Ground-space overlaps and the gap of an anisotropic spin-½ ladder with an exact ground state

On an infinite chain with the rung singlet |s⟩ and the rung triplets |+⟩, |0⟩, |−⟩, Ω has amplitudes ⋯A(s₁)A(s₂)⋯, where
A(s) = [[2,0], [0,2]]
A(+) = [[0,2], [0,0]]
A(0) = [[2,0], [0,−2]]
A(−) = [[0,0], [−1,0]]
In H = Σhᵢ, each h projects 2 adjacent sites on the kernel of their density matrix in Ω. Bound the bulk gap Δ.

All bounds are rounded outwards (lower ones down, upper ones up). Percentages come from the printed bounds.

The entries of A(s₁)A(s₂) give the 2-site states that occur in Ω:
(1,1): 4|ss⟩ + 4|s0⟩ − 2|+−⟩ + 4|0s⟩ + 4|00⟩
(1,2): 4|s+⟩ + 4|+s⟩ − 4|+0⟩ + 4|0+⟩
(2,1): −2|s−⟩ + 2|0−⟩ − 2|−s⟩ − 2|−0⟩
(2,2): 4|ss⟩ − 4|s0⟩ − 4|0s⟩ + 4|00⟩ − 2|−+⟩
They span 4 of 16 dimensions. Products of length 1 span all 2×2 matrices and 2 sites have exactly 4 zero-energy states. So on any longer stretch those differ only by their end indices, and Ω is the infinite chain's only one.

Lower bounds. Let εₘ be the least nonzero level of m consecutive terms with open ends. Terms more than 1 apart commute, so their products are ≥ 0, and ‖h‖ ≤ 1. Squaring the block and adding its translates, as Knabe did, then gives Δ ≥ (mεₘ − 1)/(m − 1). A semidefinite program also finds a γ for which H² − γH splits into positive m-term pieces and positive distant products, so Δ ≥ γ.
m | largest matrix | εₘ ≥ | Knabe | unknowns in the program | γ | seconds
2 | 20 | 19/34 | 2/17 | 24 | 0.117647 | 0.04
3 | 70 | 0.3760 | 0.064 | – | not run | 0.02
4 | 252 | 0.2861 | 0.0481 | – | not run | 0.1
5 | 924 | 0.2358 | 0.0447 | – | not run | 3

The transfer map E(X) = ΣA(s)XA(s)ᵀ is [[8,4], [1,8]] on X₁₁,X₂₂ and 0 on X₁₂ (likewise transposed). From x²(x − 6)(x − 10) = 0 its top eigenvalue is λ = 10, with left eigenvector L = diag(1, 2) and right R = diag(2, 1). The next in modulus is 6, so the correlation length is 1.96.

Inner products of n-site ground states are entries of Eⁿ, here block by block:
E²: [[68,64], [16,68]]; 0
E³: [[608,784], [196,608]]; 0
E⁴: [[5648,8704], [2176,5648]]; 0
E⁵: [[53888,92224], [23056,53888]]; 0
They fix δ = ‖G_XY G_YZ − G_XYZ‖, where G projects on the zero-energy states of adjacent stretches X, Y, Z. Following Fannes, Nachtergaele and Werner, cover the chain by blocks XY of m terms, s = |X| = |Z| sites apart. Each is at least εₘ(1 − G), and those projectors add up to an operator with gap at least 1 − 2δ. Averaging over the s placements gives Δ ≥ (s/m)εₘ(1 − 2δ):
2+1+2 sites: δ ≤ 0.548, no bound
2+2+2 sites: δ ≤ 0.319, Δ ≥ (2/3)·0.3760·0.362 ≥ 0.0907
3+2+3 sites: δ ≤ 0.346, Δ ≥ (3/4)·0.2861·0.308 ≥ 0.0660
3+3+3 sites: δ ≤ 0.207, Δ ≥ (3/5)·0.2358·0.586 ≥ 0.0829
Nachtergaele's martingale method instead sorts an excitation by the leftmost site Z at which it leaves the ground space. If YZ has n sites and m terms, X is infinite and δ√n < 1, then Δ ≥ εₘ(1 − δ√n)²/m:
∞+2+1 sites: δ ≤ 0.295, δ√3 ≤ 0.511, Δ ≥ 19/34·0.489²/2 ≥ 0.0668
∞+3+1 sites: δ ≤ 0.175, δ√4 ≤ 0.35, Δ ≥ 0.3760·0.65²/3 ≥ 0.0529
∞+4+1 sites: δ ≤ 0.104, δ√5 ≤ 0.233, Δ ≥ 0.2861·0.767²/4 ≥ 0.0420
∞+5+1 sites: δ ≤ 0.0623, δ√6 ≤ 0.153, Δ ≥ 0.2358·0.847²/5 ≥ 0.0338

One site has density matrix [[4,0,0,0], [0,1,0,0], [0,0,4,0], [0,0,0,1]]/10. A single mode Σₓe^(ikx)(Oₓ − ⟨O⟩)Ω is orthogonal to Ω, so Δ is at most its energy f/S, where f and S are the Fourier sums over all x of ⟨O₀†HOₓ⟩ and of the connected Cₓ = ⟨O₀†Oₓ⟩. Leaving out each O that repeats a bound:
O | ⟨O⟩ | C₀, C₁, C₂ | f | k | S | Δ ≤
Sᶻ | 0 | 1/5, −1/25, −3/125 | 4/17 − (4/17) cos k | π/3 | 4/19 | 19/34
|s⟩⟨s| | 2/5 | 6/25, 0, 0 | 39/85 − (9/425) cos k | 0 | 6/25 | 31/17
|s⟩⟨+| | 0 | 1/10, 1/25, 0 | 39/340 + (2/25) cos k | 0 | 9/50 | 331/306
|s⟩⟨0| | 0 | 2/5, 4/25, 12/125 | 39/85 + (1/17) cos k | 0 | 6/5 | 22/51
|+⟩⟨s| | 0 | 2/5, 1/25, 0 | 54/85 + (2/25) cos k | 0 | 12/25 | 76/51
|+⟩⟨+| | 1/10 | 9/100, −1/100, −3/500 | 2/17 − (2/25) cos k | π/3 | 44/475 | 57/68
|+⟩⟨−| | 0 | 1/10, 0, 0 | 1/5 | 0 | 1/10 | 2
Optimizing a plane wave of one tensor that replaces the A's on 1, 2, 3, 4 sites (12, 48, 192, 768 parameters, 4 s) gives Δ ≤ 0.117648, 0.117648, 0.117648, 0.117648 at k = 0.

So 2/17 ≤ Δ ≤ 0.117648, a width of under 0.001% of the upper bound. Overlapping blocks reach 77% of the upper bound, and the martingale method 57%.